37 particles with the Coulomb repulsion 1/r in a periodic 3D cell

37 identical classical particles lie in a periodic cell of volume 37, which is a cube. They and their images interact by v(r) = 1/r, in a uniform neutralizing background. Enclose e₀, the least value of the energy per particle e.

Bounds are rounded outwards (lower ones down, upper ones up) after allowing for numerical error, which can move even a round value. Gaps come from the printed bounds.

The edges are 3.332, 3.332, 3.332, and the wave exp(2πik·x) with indices (n₁ n₂ n₃) has k² = q/11.104, where q = n₁² + n₂² + n₃². Take Ewald's split v = s + w with s = erfc(√π r)/r, and let a hat denote the Fourier transform. Then e = b + ½ Σ s(r) + ½ Σ m ŵ(k). The first sum is over a particle's partners and images, averaged over particles, and the second over k ≠ 0, with m = |Σ exp(2πik·x)|²/1369. The constant is b = [−ŝ(0) − w(0)]/2 = −1.5. Both sums are nonnegative, so e₀ ≥ −1.5001.

A Bravais lattice fits if its reciprocal basis has integer indices with determinant ±37. The best found are:
basis | q | first three r (partners) | ½ Σ s | ½ Σ m ŵ | e, at most
(3 −1 −1) (0 3 2) (1 −3 2) | 11, 13, 14 | 0.978 (2), 1.058 (2), 1.128 (2) | 0.03140 | 0.03433 | −1.4342
(2 −3 0) (0 2 −3) (3 1 1) | 13, 13, 11 | 1.039 (2), 1.043 (2), 1.073 (2) | 0.0310 | 0.0350 | −1.4340
(1 0 3) (1 −3 −2) (3 2 0) | 10, 14, 13 | 0.966 (2), 0.991 (2), 1.185 (2) | 0.0359 | 0.0397 | −1.4244
(1 0 3) (3 −1 −1) (2 3 −1) | 10, 11, 14 | 0.945 (2), 1.058 (2), 1.062 (2) | 0.03772 | 0.04313 | −1.4191
The best of 304 numerical descents is lower by 0.0057. A particle's nearest partners average 0.054 at 0.93, 0.43 at 1.00, 3.35 at 1.05–1.09, 5.84 at 1.11–1.17, 0.54 at 1.19–1.20 and 0.11 at 1.24, and its verified energy gives e₀ ≤ −1.4399.

Following Delsarte and Yudin, move a function g(x) = Σ g_k cos(2πk·x)/37 from the first sum to the second. Both stay nonnegative if g lies below s summed over images and g_k ≥ −ŵ(k), and the bound rises by [g₀ − g(0)]/2. Linear programs find g, and Taylor bounds on boxes prove the inequality. Gaps are relative to the 0.0601 between b and the upper bound. Unused waves have g_k = 0, so their ½ Σ m ŵ is dropped, which is listed for the best trial on the same scale. The relaxed (dual) optimum can give an unused wave an impossible m ≤ −0.002, and the first with k² < 5.5 is named.
q up to | waves | lower bound | gap | dropped | violated | seconds
4 | 32 | −1.4960 | 93% | 53% | m(2 1 0) = −0.34 | 0.1
8 | 92 | −1.4808 | 68% | 51% | m(2 2 1) = −0.20 | 0.2
13 | 202 | −1.4755 | 59% | 13% | m(4 1 1) = −0.16 | 0.3
27 | 618 | −1.4474 | 12% | under 0.1% | m(5 2 0) = −0.13 | 0.7
40 | 1044 | −1.4467 | 11% | under 0.1% | m(4 4 3) = −0.081 | 3.1
54 | 1742 | −1.4466 | 11% | under 0.1% | m(6 4 2) = −0.0032 | 4.8
So −1.4466 ≤ e₀ ≤ −1.4399.

Some waves of the best certificate, with m averaged over those related by symmetry (uncertified; 0 means zero within the solvers' tolerance):
indices | number | q | k | ŵ | ŵ + g_k | m, relaxed | m, trial
(1 0 0) | 6 | 1 | 0.300 | 2.66 | 2.70 | 0 | 2×10⁻⁶
(1 1 0) | 12 | 2 | 0.424 | 1.00 | 1.02 | 0 | 6×10⁻⁶
(1 1 1) | 8 | 3 | 0.520 | 0.504 | 0.504 | 0 | 2×10⁻⁵
(2 0 0) | 6 | 4 | 0.600 | 0.285 | 0.279 | 0 | 0.0001
(2 1 0) | 24 | 5 | 0.671 | 0.172 | 0.159 | 0 | 0.0002
(2 1 1) | 24 | 6 | 0.735 | 0.108 | 0.0922 | 0 | 0.0002
(2 2 0) | 12 | 8 | 0.849 | 0.0459 | 0.0302 | 0 | 0.00037
(2 2 1) | 24 | 9 | 0.900 | 0.0308 | 0.0166 | 0 | 0.00033
(3 0 0) | 6 | 9 | 0.900 | 0.0308 | 0.0168 | 0 | 0.0012
(3 1 0) | 24 | 10 | 0.949 | 0.0209 | 0.00817 | 0 | 0.0037
(3 1 1) | 24 | 11 | 0.995 | 0.0143 | 0.0037 | 0 | 0.0020
(2 2 2) | 8 | 12 | 1.040 | 0.00988 | 0.0014 | 0 | 0.017
(3 2 0) | 24 | 13 | 1.082 | 0.00687 | 0 | 0.043 | 0.26
(3 2 1) | 48 | 14 | 1.123 | 0.00481 | 0 | 0.18 | 0.032
(4 0 0) | 6 | 16 | 1.200 | 0.00239 | 0 | 0.29 | 0.23
(3 2 2) | 24 | 17 | 1.237 | 0.00169 | 0 | 0.018 | 0.0002
(4 1 0) | 24 | 17 | 1.237 | 0.00169 | 0 | 0.045 | 0.011
(3 3 0) | 12 | 18 | 1.273 | 0.00121 | 0 | 0.056 | 0.21
(4 1 1) | 24 | 18 | 1.273 | 0.00121 | 0.00030 | 0 | 0.0052
(3 3 1) | 24 | 19 | 1.308 | 0.000861 | 0.00026 | 0 | 0.020
(4 3 3) | 24 | 34 | 1.750 | 6.90×10⁻⁶ | 0.00025 | 0 | 0.13
Over all waves, and from unrounded values, the trial's ½ Σ (ŵ + g_k) m is 41% of the gap, with 6% from (4 3 3), and its pairs' s − g is the rest.

The infinite bcc crystal has e = −1.4442. That lies within the enclosure, so no frustration is proved.